Anisotropic two-mode Rabi model with a cross-Kerr term: which of two sectors lies lower

A doublet (σz = ±1, σ₊ = σ₋† = |↑⟩⟨↓|) couples to untruncated oscillators a and b. In units of a's quantum,
H = a†a + b†b + 0.1σz + 0.05a†a b†b + 0.1(abσ₊ + a†b†σ₋) + 0.6(a†b†σ₊ + abσ₋).
E₁ is the lowest energy among the states that H connects to |0,0,↑⟩ (no quanta in a, none in b), and E₂ the same for |0,1,↑⟩. Enclose E₂ − E₁.

Bounds are rounded outwards (lower ones down, upper ones up), and pivots are rounded down. Gaps come from the printed numbers.

First sector. abσ₋ annihilates |0,0,↑⟩, and a†b†σ₋ and a†b†σ₊ alternately generate |0,0,↑⟩, |1,1,↓⟩, |2,2,↑⟩, |3,3,↓⟩, |4,4,↑⟩, …. In this chain d(n) = ⟨n|H|n⟩ and β(n) = ⟨n−1|H|n⟩², counting sites from 0.
|2j,2j,↑⟩: d(2j) = 2j + 2j + 0.1 + 0.05(2j)² = 0.2j² + 4j + 0.1, β(2j) = 0.36(2j)².
|2j+1,2j+1,↓⟩: d(2j+1) = (2j+1) + (2j+1) − 0.1 + 0.05(2j+1)² = 0.2j² + 4.2j + 1.95, β(2j+1) = 0.01(2j+1)².
Thus d = 0.1, 1.95, 4.3, 6.35, 8.9, 11.15, 13.9, 16.35, … and β = 0, 0.01, 1.44, 0.09, 5.76, 0.25, 12.96, 0.49, ….

Second sector. abσ₋ annihilates |0,1,↑⟩, and a†b†σ₋ and a†b†σ₊ alternately generate |0,1,↑⟩, |1,2,↓⟩, |2,3,↑⟩, |3,4,↓⟩, |4,5,↑⟩, ….
|2j,2j+1,↑⟩: d(2j) = 2j + (2j+1) + 0.1 + 0.05(2j)(2j+1) = 0.2j² + 4.1j + 1.1, β(2j) = 0.36(2j+1)(2j).
|2j+1,2j+2,↓⟩: d(2j+1) = (2j+1) + (2j+2) − 0.1 + 0.05(2j+1)(2j+2) = 0.2j² + 4.3j + 3, β(2j+1) = 0.01(2j+2)(2j+1).
Thus d = 1.1, 3, 5.4, 7.5, 10.1, 12.4, 15.2, 17.7, … and β = 0, 0.02, 2.16, 0.12, 7.2, 0.3, 15.12, 0.56, ….

In the first sector, ψ = (20, −1) has Σψ² = 401 and Σdψ² = 40 + 1.95 = 41.95, and the links subtract 2(20√0.01) ≥ 4, so ⟨H⟩ ≤ (41.95 − 4)/401 ≤ 0.095. For any weight q > 0, a link can lower the energy by at most qψ(n)² + (β/q)ψ(n−1)², by a completed square. So H ≥ diag R, with R(n) = d(n) − q(n) − β(n+1)/q(n+1) and q(0) = 0. In the second sector, q(2j) = 1.25(2j+1) and q(2j+1) = 1.25(2j+2) give, for n ≥ 1,
R(2j) = 0.2j² + 4.1j + 1.1 − 1.25(2j+1) − 0.008(2j+1) = 0.2j² + 1.584j − 0.158,
R(2j+1) = 0.2j² + 4.3j + 3 − 1.25(2j+2) − 0.288(2j+2) = 0.2j² + 1.224j − 0.076.
Beyond site 3, R(n) ≥ R(5) = 3.172 ≥ x = 1.084, so there the pivots of H − x, eliminated inwards by p(n) = d(n) − x − β(n+1)/p(n+1), are at least q(n). From q(4) = 6.25, rounding down:
p(3): 6.416 − 7.2/6.25 → 5.264
p(2): 4.316 − 0.12/5.264 → 4.293
p(1): 1.916 − 2.16/4.293 → 1.412
p(0): 0.016 − 0.02/1.412 → 0.001
All are positive, so E₂ ≥ 1.084 > 0.095 ≥ E₁.

Conversely, for E₂, ψ = (20, −2, 1) has Σψ² = 405 and Σdψ² = 440 + 12 + 5.4 = 457.4, and the links subtract 2(40√0.02 + 2√2.16) ≥ 17.19, so ⟨H⟩ ≤ (457.4 − 17.19)/405 ≤ 1.087. For E₁, q(2j) = 1.6(2j) and q(2j+1) = 1.6(2j+1) give
R(2j) = 0.2j² + 4j + 0.1 − 1.6(2j) − 0.00625(2j+1) = 0.2j² + 0.7875j + 0.09375,
R(2j+1) = 0.2j² + 4.2j + 1.95 − 1.6(2j+1) − 0.225(2j+2) = 0.2j² + 0.55j − 0.1.
Beyond site 3, R(n) ≥ R(5) = 1.8 ≥ x = 0.092, and from q(4) = 6.4:
p(3): 6.258 − 5.76/6.4 → 5.358
p(2): 4.208 − 0.09/5.358 → 4.191
p(1): 1.858 − 1.44/4.191 → 1.514
p(0): 0.008 − 0.01/1.514 → 0.001
Hence 0.989 ≤ E₂ − E₁ ≤ 1.087 − 0.092 = 0.995.

With more digits, and the two gaps' sum relative to the splitting of about 0.992:
last site kept | E₁ | E₂ | both gaps/splitting | decided | time
1 | [0.0928, 0.0947] | [1.0850, 1.0896] | 0.0066 | yes | 6 ms
2 | [0.0933895, 0.0933963] | [1.085822, 1.085851] | 3.6e-5 | yes | 9 ms
3 | [0.09339025, 0.09339113] | [1.0858240, 1.0858289] | 5.8e-6 | yes | 7 ms
So 0.9924328 ≤ E₂ − E₁ ≤ 0.9924387 from the last row, against 1 without the coupling. The last row's upper states have ⟨a†a⟩ ≈ 0.00506, ⟨b†b⟩ ≈ 0.00506 and ⟨σz⟩ ≈ 0.991, against ⟨a†a⟩ ≈ 0.0123, ⟨b†b⟩ ≈ 1.01 and ⟨σz⟩ ≈ 0.980 (uncertified).

With the couplings scaled by λ:
λ | E₂ − E₁
0.25 | [0.999, 1.000]
0.5 | [0.998, 0.999]
0.75 | [0.996, 0.997]
1 | [0.992, 0.993]
1.25 | [0.984, 0.985]
1.5 | [0.965, 0.966]
2 | [0.772, 0.773]